The 4fφ level of BeLi⁶⁺ at R = 2.5 bohr

An electron in ℝ³ has H = −½Δ − 4/r_A − 3/r_B in atomic units, with A and B fixed 2.5 apart. In ξ = (r_A+r_B)/2.5 and η = (r_B−r_A)/2.5, 4fφ has axial angular momentum m = 3, no node in ξ and no node in η. We enclose the 4fφ eigenvalue E.

Bounds are rounded outwards (lower ones down, upper ones up). Gaps and percentages come from the printed numbers, unless stated otherwise.

At R = 0 the level is the 4f state of charge 7, at −49/32. At large R, 4fφ becomes A's n = 4 parabolic state with n₁ = 0, n₂ = 0, at −1/2.

With E = −(8/25)p², 2r_Ar_B(H−E) splits into
X = −∂(ξ²−1)∂ + 9/(ξ²−1) + p²(ξ²−1) − 17.5ξ on ξ > 1 and Y = −∂(1−η²)∂ + 9/(1−η²) + p²(1−η²) − 2.5η on |η| < 1.
Let α be X's lowest eigenvalue, and β Y's lowest. Both grow with p, and they cancel at the p of 4fφ. So any p and λ with α ≥ λ ≥ −β prove E ≥ −(8/25)p², and the reverse inequalities prove the reverse.

For a lower bound take p = 2.01 and λ = −15.4, and put ν = 17.5/2p = 875/201 and x = 4.02(ξ−1). Expand in Laguerre functions, f = x^(3/2) e^(−x/2) Σ cₖLₖ⁽³⁾(x), whose squared norms go as the binomials C(k+3,3). X is the diagonal 8.04(k+2) − ν(ν−1) − 17.5, plus D†D with D = x d/dx + x/2 − 674/201, minus 18.09/(x+8.04). D†D is a sum of squares that link neighbouring k. The last term is −9/4 plus more squares, since f²x/(x+8.04) is the minimum of (f−d)² + xd²/8.04 over a second series d with coefficients dₖ. Dropping the squares that reach k ≥ 2 can only lower X + 15.4. It leaves a diagonal tail ≥ 13.2 and this form, exact in the proof and rounded here:
−2.867c₀² + 20.69c₁² + (1.853c₀ + 4c₁)² + 2.25(c₀ − d₀)² + 9(c₁ − d₁)² + 1.119(d₀ − d₁)².
Gaussian elimination, here and below on the exact form, gives the pivots 3.37 (d₀), 1.31 (c₀), 9.32 (d₁), 1.43 (c₁). Each negative one counts an eigenvalue under λ, and with no negative pivot, α ≥ −15.4.

On series Σ (2l+1)uₗPₗ⁽³⁾(η) of associated Legendre functions, Y − 15.4 has the form Σ C(l+3,6)[(2l+1)(l²+l−17.9)uₗ² + 2.5(l+4)(uₗ−uₗ₊₁)² + 4.0401(l+4)(l+5)(uₗ−uₗ₊₂)²/(2l+3)]. Dropping the squares that reach l ≥ 7 leaves a tail ≥ 38.1 and this symmetric 4×4 band matrix:
l | diagonal | to l+1 | to l+2 | pivot
3 | 1.338 | −17.5 | −25.14 | 1.34
4 | 474.9 | −140 | −185.1 | 246
5 | 4522 | −630 | – | 3157
6 | 27132 | – | – | 26687
With no negative pivot, β ≥ 15.4 and E ≥ −(8/25)(2.01)² ≥ −1.293.

For an upper bound keep every square, but set the coefficients with k ≥ 2 or l ≥ 7 to zero, which can only raise α and β. At p = 1.995, λ = −15.5 and ν = 250/57, X + 15.5 gives
−3.141c₀² + 19.36c₁² + (1.886c₀ + 4c₁)² + 4(0.8860c₁)² + 2.25(c₀ − d₀)² + 9(c₁ − d₁)² + 1.128(d₀ − d₁)² + 5.639d₁²,
which is about −1.0 at (d₀, c₀, d₁, c₁) = (4, 6, 0, −1), so α < −15.5. Y − 15.5 gives Σ C(l+3,6)[(2l+1)(l²+l−18)uₗ² + 2.5(l+4)(uₗ−uₗ₊₁)² + 3.980025(l+4)(l+5)(uₗ−uₗ₊₂)²/(2l+3)], which is about −26 at (u₃, u₄, u₅, u₆) = (16, 1, 0, 0). So β < 15.5 and E < −1.273.

Keeping N Laguerre and L Legendre terms, and tuning p, gives these bounds on E. The spreads are the distances between the two bounds on α, and on β, at the true p.
N | L | α spread | β spread | lower | upper | gap/(−E) | time
0 | 0 | – | – | −1.91 | none | – | 7 ms
2 | 2 | 0.1 | 4 | −1.55 | −1.27 | 22% | 9 ms
2 | 4 | 0.1 | 0.004 | −1.2870 | −1.2811 | 0.46% | 8 ms
3 | 4 | 3×10⁻⁵ | 0.004 | −1.28302 | −1.28277 | 0.019% | 6 ms
3 | 6 | 3×10⁻⁵ | 1×10⁻⁶ | −1.2827778 | −1.2827761 | 0.00013% | 7 ms
4 | 6 | 4×10⁻⁷ | 1×10⁻⁶ | −1.282776766 | −1.282776665 | 7.9×10⁻⁶% | 9 ms
The first row, with no squares, solves 8p + 8.75/p − 76.5625/p² = 10.25. With long cuts but one whole group of squares omitted, the bound is −1.54 without p²(1−η²) (20% too low), −1.43 without 2.5(1−η) (11% too low), −1.40 without D†D (9.1% too low) and −1.331 without the differences of the dₖ (3.8% too low).

Uncertified, the eigenfunctions of X and Y for 4fφ have ⟨ξ⟩ = 2.373, ⟨ξ²⟩ = 6.036, ⟨η⟩ = 0.081 and ⟨η²⟩ = 0.124. So ⟨1/r_A⟩ = (4/5)(2.373 + 0.081)/(6.036 − 0.124) = 0.332, ⟨1/r_B⟩ = (4/5)(2.373 − 0.081)/(6.036 − 0.124) = 0.310. Their unrounded values give ⟨−½Δ⟩ = 0.976 and, by the virial theorem, dE/dR = 0.12.

Stretching BeLi⁶⁺ in 4fφ, cuts that reach a gap of 0.01% before rounding give:
R | p | N | L | E
1.2 | 1.0 | 3 | 4 | [−1.4462, −1.4461]
2.5 | 2.0 | 3 | 5 | [−1.2828, −1.2827]
4 | 3.0 | 3 | 5 | [−1.1179, −1.1178]
6 | 4.2 | 3 | 7 | [−0.95926, −0.95924]
10 | 6.3 | 3 | 9 | [−0.78835, −0.78832]
20 | 11 | 3 | 13 | [−0.64794, −0.64792]